Frustrating spins 1/2 on a 10-site fragment of the face-centred cubic lattice

All 10 sites have spin s = 1/2. H = Σ J Sᵢ·Sⱼ over 12 bonds:
J = 1 on 2–3, 2–4, 3–6, 4–5, 5–8, 6–7, 7–9, 8–9
J = −1 on 1–2, 9–10
J = x on 3–4, 7–8
As x rises from 0, bound the first point x* at which the ground state's total spin changes.

Bounds are rounded outwards (lower ones down, upper ones up), and the intercepts and slopes of the states' lines are rounded up. Percentages come from the printed bounds.

Write H = A + xB. For x ≤ 0, Lieb–Mattis applies to the sublattices {1,2,5,6,9,10} and {3,4,7,8}, of spins 6×1/2 = 3 and 4×1/2 = 2, so S = 1. Let E be the lowest energy with S = 1, and F that of the other 5 sectors. Certified diagonalization (<0.1 s) gives, at x = 0:
S | multiplets | energy ≥ | slope ⟨B⟩ ≤
0 | 42 | −3.819 | 0.387
1 | 90 | −3.920 | 0.378
2 | 75 | −3.390 | 0.333
3 | 35 | −2.164 | 0.335
4 | 9 | −0.422 | 0.501
The one sector left out has energy ≥ 1.499.

Split B into solvable pieces:
  S₃·S₄ ≥ −(1/2)×(1/2 + 1) = −0.75; likewise S₇·S₈
So B ≥ −2×0.75 = −1.5. By Weyl, F ≥ −3.819 − 1.5x while E's state at x = 0 gives E ≤ −3.919 + 0.378x, so x* ≥ 0.1/1.878 ≥ 0.0532.

E and F are concave, so they lie above their chords and below their states' lines ⟨A⟩ + x⟨B⟩. The spin holds while one of E's lines is under F's chords, and has changed once one of F's lines is under E's chords. A coarse scan first finds the spin changed at x = 1.5, so start there.
x = 1.5: E ≥ −3.943 with line −2.544 − 0.931x, and F ≥ −3.952 (S = 0) with line −2.573 − 0.918x.
  −3.919 + 0.378x minus F's chord is −0.1 at 0 and 0.6 at 1.5, so x* ≥ 1.5×0.1/0.7 ≥ 0.21.
  −2.573 − 0.918x minus E's chord is 1.347 at 0 and −0.007 at 1.5, so x* ≤ 1.5×1.347/1.354 ≤ 1.50.
x = 1: E ≥ −3.628 with line −3.772 + 0.146x, and F ≥ −3.538 (S = 0) with line −2.811 − 0.726x.
  [0, 1] is safe: at worst, where two of E's lines meet at 0.147/0.232, −3.679 < −3.641.
  −3.772 + 0.146x minus F's chord is −0.088 at 1 and 0.399 at 1.5, so x* ≥ 1 + 0.5×0.088/0.487 ≥ 1.09.
  −2.573 − 0.918x minus E's chord is 0.137 at 1 and −0.007 at 1.5, so x* ≤ 1 + 0.5×0.137/0.144 ≤ 1.48.
x = 1.3: E ≥ −3.763 with line −2.638 − 0.864x, and F ≥ −3.775 (S = 0) with line −2.673 − 0.846x.
  −2.673 − 0.846x minus E's chord is 0.109 at 1 and −0.0098 at 1.3, so x* ≤ 1 + 0.3×0.109/0.1188 ≤ 1.28.
x = 1.2: E ≥ −3.679 with line −2.682 − 0.829x, and F ≥ −3.692 (S = 0) with line −2.721 − 0.808x.
  −3.772 + 0.146x minus F's chord is −0.088 at 1 and 0.0952 at 1.2, so x* ≥ 1 + 0.2×0.088/0.1832 ≥ 1.096.
  −2.721 − 0.808x minus E's chord is 0.099 at 1 and −0.0116 at 1.2, so x* ≤ 1 + 0.2×0.099/0.1106 ≤ 1.180.
x = 1.15: E ≥ −3.637 with line −2.7039 − 0.8113x, and F ≥ −3.6518 (S = 0) with line −2.7446 − 0.7887x.
  −3.772 + 0.146x minus F's chord is −0.088 at 1 and 0.0477 at 1.15, so x* ≥ 1 + 0.15×0.088/0.1357 ≥ 1.097.
  −2.7446 − 0.7887x minus E's chord is 0.0947 at 1 and −0.014605 at 1.15, so x* ≤ 1 + 0.15×0.0947/0.109305 ≤ 1.130.
x = 1.11: E ≥ −3.6148 with line −3.7072 + 0.0833x, and F ≥ −3.6205 (S = 0) with line −2.7627 − 0.7727x.
  −3.7072 + 0.0833x minus F's chord is −0.0859 at 1 and 0.005763 at 1.11, so x* ≥ 1 + 0.11×0.0859/0.091663 ≥ 1.1030.
  −2.7627 − 0.7727x minus E's chord is 0.0926 at 1 and −0.005597 at 1.11, so x* ≤ 1 + 0.11×0.0926/0.098197 ≤ 1.1038.

So 1.1030 ≤ x* ≤ 1.1038. The width is 0.073% of the lower end, and Weyl's bound reached 4.8% of that end. Classical spins start to cant near 0.500. Further diagonalization finds a ground state with S = 0 at x = 1.11, 1.5, 2, 3, 5 and 10.